Smearing bounds for a quantum plasma of two species

Point charges Z fill space on a rigid background of charge density −3/(4πr_s³), with Coulomb forces, in Hartree units. We bound the ground-state energy per particle, ε, at r_s = 0.02, 0.2, 2 and 15.

Species | Fixed share | Z | Mass | Statistics
A | 0.2 | 3 | 1 | Fermi, one flavour
B | 0.8 | 5 | 4 | Bose

Bounds are rounded outwards (lower ones down, upper ones up) unless marked ≈, and each species' trial energy is rounded up. Gaps come from the printed numbers.

Following Lieb and Narnhofer, smear each charge over a radius R, with a share Q(y) of it within yR. By Newton's theorem that lowers the repulsion, and with the self-energies Z²α/R added the electrostatic energy is positive. Here α = (1 + ∫₀¹Q²/y² dy)/2. The background costs ZβR²/(2r_s³) more, with β = ∫₀¹y² dQ. The best R = r_s∛(Zα/β) bounds the potential energy by −cZ^(5/3)/r_s, where c = (3/2)∛(α²β).

(a) The density ∝ y³(1 + 3y³)(1 − y²) has Q = (44/27)y⁶ − (11/9)y⁸ + (88/27)y⁹ − (8/3)y¹¹, so Q²/y² = (1936/729)y¹⁰ − (968/243)y¹² + (7744/729)y¹³ + (121/81)y¹⁴ − (4048/243)y¹⁵ + (7744/729)y¹⁶ + (176/27)y¹⁷ − (1408/81)y¹⁸ + (64/9)y²⁰. Then 2α = 1 + 176/729 − 968/3159 + 3872/5103 + 121/1215 − 253/243 + 7744/12393 + 88/243 − 1408/1539 + 64/189 = 73249/62985, and β = 11/9 − 44/45 + 8/3 − 88/39 = 383/585. So ∛(α/β) = 0.9612 and c ≤ 0.9074.

(b) The density ∝ (1 − y²)²/y has Q = 3y² − 3y⁴ + y⁶, so Q²/y² = 9y² − 18y⁴ + 15y⁶ − 6y⁸ + y¹⁰. Then 2α = 1 + 3 − 18/5 + 15/7 − 2/3 + 1/11 = 2272/1155, and β = 3/2 − 2 + 3/4 = 1/4. So ∛(α/β) = 1.579 and c ≤ 0.9346.

(c) The density ∝ (1 + 4y³)(1 − y) has Q = (28/15)y³ − (7/5)y⁴ + (56/15)y⁶ − (16/5)y⁷, so Q²/y² = (784/225)y⁴ − (392/75)y⁵ + (49/25)y⁶ + (3136/225)y⁷ − (112/5)y⁸ + (224/25)y⁹ + (3136/225)y¹⁰ − (1792/75)y¹¹ + (256/25)y¹². Then 2α = 1 + 784/1125 − 196/225 + 7/25 + 392/225 − 112/45 + 112/125 + 3136/2475 − 448/225 + 256/325 = 212156/160875, and β = 28/25 − 14/15 + 14/5 − 112/45 = 112/225. So ∛(α/β) = 1.098 and c ≤ 0.9006.

The uniform ball has α = β = 3/5 and c = 9/10, the best of these. Here ⟨Z^(5/3)⟩ = 0.2 × 6.24025 + 0.8 × 14.6201 = 12.9441, which one radius for all would raise to ∛(⟨Z²⟩²⟨Z⟩) = ∛(21.8² × 4.6) = 12.9785. Ideal Fermi seas bound the kinetic energy by (0.2 × 0.216876)/r_s² ≈ 0.0433752/r_s². From above, fermions take the best of a Fermi sea and a polarized determinant of Gaussians on a bcc lattice while bosons take a Bogoliubov state or a bcc crystal of Gaussians. The species are either mixed but independent, or apart in neutral domains, and the table has each one's energy per particle.

r_s | 0.02 | 0.2 | 2 | 15
ε ≥, uniform balls of one radius | −475.6 | −57.32 | −5.830 | −0.7786
ε ≥, (a) | −478.9 | −57.65 | −5.862 | −0.7829
ε ≥, (b) | −496.5 | −59.41 | −6.038 | −0.8064
ε ≥, (c) | −474.5 | −57.21 | −5.818 | −0.7770
ε ≥, uniform balls with R ∝ ∛Z | −474.1 | −57.17 | −5.815 | −0.7765
A mixed | 450.9 (sea) | −3.71 (sea) | −1.084 (crystal) | −0.1728 (crystal)
B mixed | −228.9 (Bogoliubov) | −45.01 (crystal) | −5.698 (crystal) | −0.8062 (crystal)
ε ≤, mixed | −92.9 | −36.75 | −4.775 | −0.6795
A apart | 1928.0 (sea) | 3.07 (sea) | −1.876 (crystal) | −0.3279 (crystal)
B apart | −239.1 (Bogoliubov) | −46.74 (crystal) | −5.956 (crystal) | −0.8441 (crystal)
ε ≤, apart | 194.4 | −36.77 | −5.140 | −0.7408
best gap/(0.9⟨Z^(5/3)⟩/r_s) | 65% | 35% | 12% | 4.6%